Testing a 2-RDM bound against second-order perturbation theory: the out-of-plane π electrons of the molecule C=NN=BC with its B–C5 bond stretched to 2.35 Å

The molecule C₂H₅BN₂ (SMILES C=NN=BC, with its heavy atoms numbered from the left), with its B–C5 bond stretched from 1.54 to 2.35 Å. Bond lengths in Å: C1–N2 1.26; N3–B 1.25. We keep 4 electrons in 4 localized RHF/6-31G orbitals, and freeze the other 32. Filled in the mean field: 1 = π(N3–B), 2 = π(C1–N2). Empty: 3 = π*(C1–N2), 4 = π*(N3–B).

H = Σ h_pq E_pq + ½ Σ (pq|rs)(E_pq E_rs − δ_qr E_ps), where E_pq = a_p†a_q + b_p†b_q, and a and b annihilate up and down electrons. Our bounds are for this finite model, defined by these rounded integrals, with h_pq = h_qp, (pq|rs) = (qp|rs) = (rs|pq) and all others zero. All energies are in millihartree.
h11 = −1534, h22 = −1471, h33 = −1138, h44 = −897, h12 = −130, h13 = −14, h14 = −203, h23 = 143, h24 = 10, h34 = 16
(11|11) = 543, (11|22) = 270, (11|33) = 286, (11|44) = 429, (22|22) = 489, (22|33) = 497, (22|44) = 209, (33|33) = 527, (33|44) = 218, (44|44) = 455
(12|12) = 10, (13|13) = 26, (14|14) = 105, (23|23) = 155, (24|24) = 10, (34|34) = 11
(11|12) = 11, (11|13) = 67, (11|14) = 103, (11|23) = −53, (11|24) = 19, (11|34) = 44, (22|12) = 21, (22|13) = −42, (22|14) = 50, (22|23) = −41, (22|24) = −35, (22|34) = −6, (33|12) = 20, (33|13) = −42, (33|14) = 59, (33|23) = −34, (33|24) = −36, (33|34) = −6, (44|12) = −5, (44|13) = 48, (44|14) = −5, (44|23) = −31, (44|24) = 31, (44|34) = 25
(12|13) = −3, (12|14) = 13, (12|23) = −32, (12|24) = −1, (12|34) = 5, (13|14) = 20, (13|24) = 10, (13|34) = 13, (14|23) = −14, (14|24) = −10, (14|34) = 20, (23|24) = −10, (23|34) = −24, (24|34) = 4

To see why a bound on the energy E of the lowest singlet is loose, we weaken the correlation. Let F = Σ ε_p n_p, where ε is the diagonal of the Fock matrix, and replace H by F + λ(H − F). Does the bound get the energy right to second order in λ, and which conditions make it do so? The variational 2-RDM (two-electron reduced density matrix) lower bound, or bootstrap, is a semidefinite program. Its unknowns are the one- and two-body moments (expectation values), and it minimizes ⟨H⟩ under conditions that the true state meets. The moments that it finds, the minimizer, need not be those of any state. They can be taken real, and averaged over spin rotations. We start with the sum rules ⟨N⟩ = 4, ⟨E_pq N⟩ = 4⟨E_pq⟩ and ⟨S²⟩ = 0, and with ⟨O†O⟩ ≥ 0 for every O that removes two electrons (the P condition), adds two (Q) or moves one (G). At each step we try further conditions, shortlist them by their results, and from that list keep the cheapest that gains at least two thirds as much as the best, as λ → 0 when we aim at weak coupling and otherwise at λ = 1.

For orbital 1, say, α1 = a1†a1, β1 = b1†b1, α1′ = 1 − α1, n1 = E11, m1 = 2 − n1, and z1 and d1 project on zero and double occupation. A configuration lists the number of electrons in each orbital. The upper bound comes from a trial state, here the lowest singlet eigenvector, at −3967.639. Its main configurations, with their weights rounded down, are 2200 93.3%, 2020 4.2%, 0202 1.3%, 1111 0.24%, 2011 0.24%, 1201 0.16%. Numbers are computed in floating point unless they are called proved. Proved bounds are rounded outwards. Unproved energies and gains can be off by 1 in their last digit, as we round them so that they add up. Working uses the printed numbers, an expectation value given without working uses the unrounded moments, and a 0 may be a small number rounded.

The ε_p = h_pp + Σ_i [2(pp|ii) − (pi|pi)], summed over filled i, are −461, −452, 247 and 264. The mean-field determinant has ⟨H⟩ = −3918.
Second-order perturbation theory lowers the energy by λ² times the sum over excitations of a squared matrix element divided by the rise in F. That is 155²/1398 ≈ 17.19 for 22→33, 105²/1450 ≈ 7.60 for 11→44, 4(10² − 10·(−14) + 14²)/1424 ≈ 1.22 for 12→34, 2·20²/1433 ≈ 0.56 for 11→34, 26²/1416 ≈ 0.48 for 11→33, 2·10²/1415 ≈ 0.14 for 22→34, 2·10²/1441 ≈ 0.14 for 12→44, 10²/1432 ≈ 0.07 for 22→44 and 0.01 for the rest, which add up to 27.41.

At λ = 1, ½ and ¼, the lowest singlet's energy less the determinant's, divided by λ², is −49.639, −34.975 and −30.678. The gaps that P, Q and G leave, divided by λ², are 1.667, 1.288 and 1.118. Their limit as λ → 0 comes from another semidefinite program, for the first- and second-order changes in the moments, and is 0.995. It isn't zero, so P, Q and G get even the second-order energy wrong.

Step 1. We aim at weak coupling, and look at λ = ¼, with the lowest eigenvector there as the trial state. We show a few of the moments, rounded, in units of 10⁻⁶. We mostly pick ones that differ a lot from the trial state's, or that a test below depends on.
moment | meaning | trial state | minimizer
z1 | π(N3–B) empty | 442 | 502
m1m2 | holes in π(N3–B) times holes in π(C1–N2) | 74 | 723
m1n3 | holes in π(N3–B) times electrons in π*(C1–N2) | 199 | 790
m2n3 | holes in π(C1–N2) times electrons in π*(C1–N2) | 4040 | 4167
n3n4 | electrons in π*(C1–N2) times electrons in π*(N3–B) | 102 | 739
E41² | a pair from π(N3–B) to π*(N3–B) | −39737 | −41986
E31E42 | electrons from π(N3–B) to π*(C1–N2) and from π(C1–N2) to π*(N3–B) | −13253 | −19685
Against the trial state, the minimizer changes the terms of H that move no electrons by +0.070. Among the others, it saves most on moving a pair from π(N3–B) to π*(N3–B) (−0.059), then two electrons from π(N3–B) and π(C1–N2) to π*(C1–N2) and π*(N3–B) (−0.038), then a pair from π(N3–B) to π*(C1–N2) (−0.023).
With K = n3 + n4 electrons excited, ⟨K(K − 1)⟩/⟨K⟩ would be 1 for double excitations alone. It is 1.00 in the trial state and 1.44 in the minimizer, whose excitations come in larger bunches.

To leading order, a double excitation's probability is the square of its amplitude, the moment that moves two electrons from given filled to given empty spin orbitals. So the sum of those squares, divided by half the number of excited electrons, should be at most 1 to that order. It is 0.998 in the trial state and 1.046 in the minimizer, which gets more amplitude than it pays for in excited electrons.

To find the numbered tests, we scan thousands of simple inequalities at the minimizer, and pick a few that it breaks, favouring short ones with a large estimated gain.

Erdahl's T2 condition is ⟨O†O + OO†⟩ ≥ 0 for any sum O of products of a creator followed by two annihilators. The three-body terms cancel.
(1) This tests the amplitude for moving two electrons from π(N3–B) and π*(C1–N2) to π(C1–N2) and π*(N3–B) with the T2 operators u = b1†a1a4, v = b1†a2a3 and w = b2†a1a3, writing (u,v) for ⟨u†v + vu†⟩.
(u,u) = ⟨α1β1′α4 + α1′β1α4′⟩ = ⟨α1′ − α1′β1′ − α1′α4 + β1′α4⟩ = 515 − 502 − 501 + 482 = −6, which is already impossible
(v,v) = ⟨β1′α2α3 + β1α2′α3′⟩ = ⟨α2′ − β1′α2′ + β1′α3 − α2′α3⟩ = 1060 − 174 + 194 − 1050 = 30
(w,w) = ⟨α1β2′α3 + α1′β2α3′⟩ = ⟨α1′ − α1′β2′ − α1′α3 + β2′α3⟩ = 515 − 174 − 201 + 1033 = 1173
(u,v) = ⟨a1†a4†a3a2⟩ = 1
(u,w) = ⟨−a4†b2†b1a3⟩ = 227
(v,w) = ⟨−a2†b2†b1a1⟩ = −263
For O = 5u − 3v − w, (O,O) = 25(−6) + 9(30) + 1173 − 30(1) − 10(227) + 6(−263) = −2585, which is impossible. The trial state gives 259.

(2) X = α1′ + β2′ − β3 takes integer values, so X(X − 1) ≥ 0.
⟨½X(X − 1)⟩ = ⟨β3 + α1′β2′ − α1′β3 − β2′β3⟩ = 1064 + 174 − 194 − 1050 = −6, which is impossible. The trial state gives 14.9. Mixing in 6/20.9 ≈ 29% of the trial state would repair it, so alone it can close at most that much of the gap.

T1 is like T2, but for products of three annihilators. T2′ extends T2 by letting each of its two squares add its own single annihilators, on any of the same orbitals, to O. Braces limit O to some orbitals. Three sets in braces give the orbitals for each of O's three factors. Doublet or quartet limits O to that spin.
A condition's cost is its number of Lagrange multipliers: one for an equation or inequality, and r(r + 1)/2 for each spin block with r rows, which makes 424 for P, Q and G.
Several candidates are chosen in advance, with each factor on all the filled or all the empty orbitals. They include two blocks of T2′ that we already expect, together, to get the second order right. To search for good orbitals for another condition, we estimate the gains of many choices at the λ that we look at, solve with up to three of the most promising, and list the best at that λ. Other candidates may just take the orbitals of a numbered test. In all we solve with 18 conditions, and list 13.
condition | cost | gap/λ² at 1 | at ½ | at ¼ | as λ → 0
(1) alone | 1 | 1.509 | 0.520 | 0.300 | 0.187
(2) alone | 1 | 1.667 | 1.279 | 1.097 | 0.968
quartet T1 | 10 | 1.667 | 1.288 | 1.118 | 0.995
T1 on {1,2}{1,2}{3,4} | 39 | 0.728 | 0.228 | 0.068 | 0.020
T2 on {1,2}†{3,4}{3,4} | 39 | 1.667 | 1.288 | 1.118 | 0.995
quartet T2 on {1,2,4} | 45 | 1.298 | 0.705 | 0.570 | 0.495
T1 on {3,4}{3,4}{1,2,4} | 58 | 0.662 | 0.244 | 0.127 | 0.091
T2′ on {3,4}†{2}{3} | 58 | 1.667 | 1.153 | 0.943 | 0.807
T2′ on {1,2}†{3,4}{3,4} | 139 | 1.324 | 0.530 | 0.228 | 0.005
T2′ on {3,4}†{1,2}{1,2} | 139 | 1.141 | 0.454 | 0.200 | 0.005
T2 on {3,4}†{1,2}{3,4} | 172 | 0.722 | 0.275 | 0.131 | 0.082
doublet T1 | 210 | 0.033 | 0.007 | 0.001 | 0.000
T2′ on {1,2}†{3,4}{3,4} plus T2′ on {3,4}†{1,2}{1,2} | 278 | 1.115 | 0.436 | 0.188 | 0.000
The cheapest that gets the second order right, to these digits, is doublet T1. We keep (1) alone.

Step 2. We aim at weak coupling, and look at λ = ¼, with the lowest eigenvector there as the trial state.
moment | meaning | trial state | minimizer
d3 | π*(C1–N2) doubly occupied | 1009 | 1029
m1m2 | holes in π(N3–B) times holes in π(C1–N2) | 74 | 175
n3n4 | electrons in π*(C1–N2) times electrons in π*(N3–B) | 102 | 209
E32² | a pair from π(C1–N2) to π*(C1–N2) | −62833 | −63345
E43m2 | an electron from π*(C1–N2) to π*(N3–B), times holes in π(C1–N2) | −331 | −421

The ratio of squared amplitudes to excited pairs is now 1.011.

(3) This tests the amplitude for moving an electron from π*(C1–N2) to π*(N3–B) with the T2 operators u = b3†a2a3, v = b3†a2a4 and w = b4†a1a3.
(u,u) = ⟨α2α3β3′ + α2′α3′β3⟩ = ⟨α3 − α2′α3 + α2′β3 − α3β3⟩ = 1071 − 1045 + 1023 − 1029 = 20
(v,v) = ⟨α2β3′α4 + α2′β3α4′⟩ = ⟨α4 + α2′β3 − α2′α4 − β3α4⟩ = 469 + 1023 − 64 − 57 = 1371
(w,w) = ⟨α1α3β4′ + α1′α3′β4⟩ = ⟨α3 − α1′α3 + α1′β4 − α3β4⟩ = 1071 − 74 + 431 − 57 = 1371
(u,v) = ⟨a4†a3 − a4†a3α2′ − a4†a3β3⟩ = −9 − (−104) − (−88) = 183
(u,w) = ⟨−a2†b4†b3a1⟩ = 109
(v,w) = 0
For O = 16u − 2v − w, (O,O) = 256(20) + 4(1371) + 1371 − 64(183) − 32(109) + 4(0) = −3225, which is impossible. The trial state gives 1270. So alone it can close at most 3225/4495 ≈ 72% of the gap.

We can ask that a few orbitals have a positive reduced density matrix, with only the electron numbers and spins that the other orbitals can complete. Its higher moments are new unknowns, shared with any other condition on those orbitals.
We solve with 14 conditions, and list 9.
condition | cost | gap/λ² at 1 | at ½ | at ¼ | as λ → 0
(3) alone | 1 | 1.509 | 0.480 | 0.255 | 0.180
T1 on {1,2}{3,4}{3,4} | 39 | 0.734 | 0.280 | 0.137 | 0.102
T1 on {3,4}{3,4}{1,2,4} | 58 | 0.662 | 0.244 | 0.125 | 0.076
quartet T2 on {3,4}†{1,3,4}{2,3,4} | 78 | 0.534 | 0.200 | 0.110 | 0.075
density matrix of {1,2,3} | 78 | 0.608 | 0.147 | 0.030 | 0.000
T2′ on {1,2}†{4}{1,2} | 115 | 1.453 | 0.473 | 0.230 | 0.147
T2 on {1,2}†{1,2}{3,4} | 172 | 0.716 | 0.228 | 0.068 | 0.020
T2 on {3,4}†{1,2}{3,4} | 172 | 0.722 | 0.275 | 0.131 | 0.081
T2′ on {1,2}†{3,4}{3,4} plus T2′ on {3,4}†{1,2}{1,2} | 278 | 1.115 | 0.368 | 0.135 | 0.000
The cheapest that gets the second order right, to these digits, is the density matrix of {1,2,3}. We keep the density matrix of {1,2,3}.

Step 3. We aim at full strength, and look at λ = 1. The unit is now 10⁻⁵.
moment | meaning | trial state | minimizer
d4 | π*(N3–B) doubly occupied | 1599 | 1703
m1m2 | holes in π(N3–B) times holes in π(C1–N2) | 736 | 1253
m1n3 | holes in π(N3–B) times electrons in π*(C1–N2) | 829 | 1354
E43 | an electron from π*(C1–N2) to π*(N3–B) | −1463 | −1564
E41² | a pair from π(N3–B) to π*(N3–B) | −23761 | −24280
Against the trial state, the minimizer changes the terms of H that move no electrons by +1.26. Among the others, it saves most on moving a pair from π(N3–B) to π*(N3–B) (−0.55), then two electrons from π(N3–B) and π(C1–N2) to π*(C1–N2) and π*(N3–B) (−0.46), then a pair from π(C1–N2) to π*(C1–N2) (−0.36).

(4) This tests the amplitude for moving two electrons from π(N3–B) and π*(C1–N2) to π(C1–N2) and π*(N3–B) with the T2 operators u = b4†a1a4, v = b3†a2a4 and w = b4†a1a3.
(u,u) = ⟨α1α4β4′ + α1′α4′β4⟩ = ⟨α4 − α1′α4 + α1′β4 − α4β4⟩ = 2023 − 1775 + 1684 − 1703 = 229
(v,v) = ⟨α2β3′α4 + α2′β3α4′⟩ = ⟨α4 + α2′β3 − α2′α4 − β3α4⟩ = 2023 + 4555 − 500 − 379 = 5699
(w,w) = ⟨α1α3β4′ + α1′α3′β4⟩ = ⟨α3 − α1′α3 + α1′β4 − α3β4⟩ = 4693 − 394 + 1684 − 379 = 5604
(u,v) = ⟨−a2†b4†b3a1⟩ = 988
(u,w) = ⟨a4†a3 − a4†a3α1′ − a4†a3β4⟩ = −782 − 51 − 10 = −843
(v,w) = 0
For O = 7u − v + w, (O,O) = 49(229) + 5699 + 5604 − 14(988) + 14(−843) − 2(0) = −3110, which is impossible. The trial state gives 330.

We solve with 9 conditions, and list 6.
condition | cost | gap/λ² at 1 | at ½ | at ¼ | as λ → 0
(4) for every choice of orbitals | 24 | 0.454 | 0.136 | 0.030 | 0.000
T1 on {1,2}{3,4}{3,4} | 39 | 0.271 | 0.063 | 0.016 | 0.000
density matrix of {2,3,4} | 78 | 0.298 | 0.063 | 0.013 | 0.000
T2′ on {3,4}†{1,2}{1,2} | 139 | 0.447 | 0.105 | 0.021 | 0.000
T1 on {1,3,4}{2,3,4}{2,3,4} | 163 | 0.040 | 0.008 | 0.002 | 0.000
T2 on {1,2}†{1,2}{3,4} | 172 | 0.268 | 0.062 | 0.014 | 0.000
We keep T1 on {1,3,4}{2,3,4}{2,3,4}.

At λ = 1 the gap is now 0.040, and the error in the second-order energy has gone from 0.995 to 0.000. Leaving out each addition in turn would lose 0.000, 0.031 and 0.568 at λ = 1. For comparison, P, Q and G would leave 0.033 with all of T1 at a cost of 220, or 0.000 with all of T2′ at a cost of 2928.

For the conditions that we kept, the Lagrange multipliers write H as a constant plus terms with nonnegative expectation values (a sum-of-squares certificate, too long to print). Rounding them and the trial state, checking in exact arithmetic and rounding the result outwards proves −3967.680 ≤ E ≤ −3967.639.
Evaluating the certificate in the trial state shows where the remaining gap is, rounded so as to add up: 0.006 in P, 0.006 in Q, 0.024 in G, 0.003 in the density matrix of {1,2,3} and 0.001 in T1 on {1,3,4}{2,3,4}{2,3,4}. The other condition has under 0.001.